²³F in the d5/2–s1/2–d3/2 shell model with pairing and quadrupole forces

²³F is modelled as one proton and six neutrons outside an inert ¹⁶O core, in the finite basis of the orbits 0d5/2, 1s1/2 and 0d3/2 at ε = 0, 0.9 and 5.1 MeV. They interact only through isovector pairing of time-reversed states, with G = 0.5 MeV (so that a J = 0 pair in one orbit gains (j + ½)G), and the force −0.2 MeV·(r₁r₂/b²)² P₂(cos θ₁₂) between distinct nucleons, for oscillator orbitals of length b. Bound the ground-state energy E, the lowest of 1,469 levels.

After allowing for any numerical error, bounds are rounded outwards (lower ones down, upper ones up). Gaps come from the printed numbers.

Diagonal elements of the interaction V, in MeV:
d5/2–d5/2, J = 0…5: −2.06, −0.37, −0.06, 0.23, 0.28, −0.20
d5/2–s1/2, J = 2, 3: 0.08, −0.40 (T = 0) and −0.08, 0.40 (T = 1)
d5/2–d3/2, J = 1…4: −0.43, 0.15, 0.22, −0.20 (T = 0) and −0.35, −0.04, 0.40, −0.08 (T = 1)
s1/2–s1/2, J = 0, 1: −0.50, 0
s1/2–d3/2, J = 1, 2: −0.40, −0.08 (T = 0) and 0.40, 0.08 (T = 1)
d3/2–d3/2, J = 0…3: −1.49, −0.10, 0.29, −0.10
Between J = 0 pairs in d5/2, s1/2, d3/2, V ≈ [−2.06, −1.56, −1.40; −1.56, −0.50, −1.27; −1.40, −1.27, −1.49].

Average over all determinants of protons (d5/2)¹, neutrons (d5/2)⁶. Pair counts times means of the unrounded V, isospin 0 then 1, are 3.5·(−0.080) + 17.5·0.012 for d5/2–d5/2. With Σε = 0, this centroid, which E can't exceed, is about −0.07.

H is the sum over 21 pairs of V + (ε₁ + ε₂)/6, whose lowest eigenvalues, with their (J, T), are at least −3.801 (0, 1), −0.909 (1, 0), −0.748 (3, 0) and −0.589 (2, 1). So E ≥ 21·(−3.801) ≥ −79.83. By Sasaki's bound one pair state holds at most (7 − 1)/2 = 3 pairs, so filling the multiplets gives E ≥ 9·(−3.801) + 9·(−0.909) + 3·(−0.748) ≥ −44.64.

Minimizing ⟨H⟩ over two-body density matrices that obey necessary conditions gives a lower bound. Coupled to good angular momentum, the matrix has 63 entries, with ⟨T²⟩ ≥ 35/4. D, Q and G require ⟨O†O⟩ ≥ 0 for O = aa, a†a† and a†a, and T1 and T2 require ⟨O†O + OO†⟩ ≥ 0 for a†a†a† and a†a†a, in blocks labelled by the rank and isospin of O. Where a row's optimum clearly violates a block not yet imposed, one is named. The last row gives up isospin averaging, to fix exactly Z = 1 valence proton.
conditions | blocks, largest size | E ≥ | gap | violated eigenvalue | time
D | 10, 5 | −79.81 | 3367% | G(1, 0): −2.0 | 30 ms
DQ | 20, 5 | −79.81 | 3367% | G(1, 0): −2.0 | 40 ms
DG | 22, 8 | −7.16 | 208% | T2(5/2, 1/2): −0.097 | 70 ms
DQG | 32, 8 | −7.16 | 208% | T2(5/2, 1/2): −0.097 | 80 ms
+T1 | 45, 22 | −7.12 | 207% | T2(5/2, 1/2): −0.085 | 0.2 s
+T2 | 60, 66 | −5.09 | 118% | – | 0.9 s
+sharp Z | 64, 130 | −2.83 | 20% | – | 24 s
From above, Hartree–Fock (0.1 s) gives −0.28 and diagonalization (1,469 states, 50 ms) gives −2.37. So −2.83 ≤ E ≤ −2.37 MeV, with the lower bound from the +sharp Z row, whose own certificate isn't printed. Gaps to that upper bound are shares of 2.30 MeV, the trial state's gain below the centroid.

In the trial state, the DQG certificate's squares make up its gap of 4.79 MeV (G 61%, D 39%). Of its 12 G blocks, these matter most. Listed, from unrounded values, are the lowest eigenvalue at the DQ optimum, the MeV lost if the block is dropped, its squares' value in the trial state, and the main transitions in its leading square.
block | eigenvalue | loss | value | transitions
(3, 0) | −1.87 | 4.9 | 0.88 | 31% s1/2→d5/2, 26% d5/2→d5/2, 16% d5/2→s1/2
(1, 0) | −2.03 | 4.5 | 0.64 | 54% d3/2→d3/2, 35% d5/2→d5/2, 10% d3/2→d5/2
(2, 0) | −1.87 | 1.0 | 0.44 | 84% d3/2→d5/2, 8% d5/2→d5/2
(5, 0) | −1.72 | 0.66 | 0.54 | 100% d5/2→d5/2
(1, 1) | −0.41 | 0.026 | 0.41 | 71% d3/2→d5/2, 15% s1/2→s1/2, 9% d3/2→d3/2

The orbits' occupations (uncertified), and the number of pairs in the fullest J = 0 isotriplet, with I the total spin:
optimum | d5/2 | s1/2 | d3/2 | pairs | ⟨I²⟩
DQ | 4.14 | 1.62 | 1.24 | 21.00 | −210.4
DQG | 5.44 | 1.15 | 0.41 | 2.23 | 0.0
+T1 | 5.33 | 1.19 | 0.48 | 2.25 | 0.0
+T2 | 5.55 | 1.13 | 0.32 | 2.03 | 0.5
Hartree–Fock | 6.64 | 0.35 | 0.01 | 1.06 | 10.8
diagonalization | 5.88 | 0.93 | 0.19 | 1.57 | 8.8
The +T2 optimum is still no state, as an odd number of nucleons has ⟨I²⟩ ≥ 3/4.

The lowest level of each of these spins, with the same H, has these two lower bounds and upper bound:
I | DQG | +T2, proton number fixed exactly | E ≤
1/2 | −7.12 | −2.29 | −1.68
3/2 | −6.93 | −2.75 | 0.55
5/2 | −6.59 | −2.76 | −2.37
7/2 | −6.09 | −2.20 | 0.16
9/2 | −5.41 | −1.28 | 0.56
11/2 | −4.47 | 0.04 | 1.88
13/2 | −3.16 | 1.90 | 2.89
These figures can't order I = 3/2 against I = 5/2. Above the I = 5/2 level, I = 1/2 lies at 0.08 to 1.08, I = 7/2 lies at 0.17 to 2.92 and I = 9/2 lies at 1.09 to 3.32 MeV, and I = 11/2 and 13/2 lie above it too.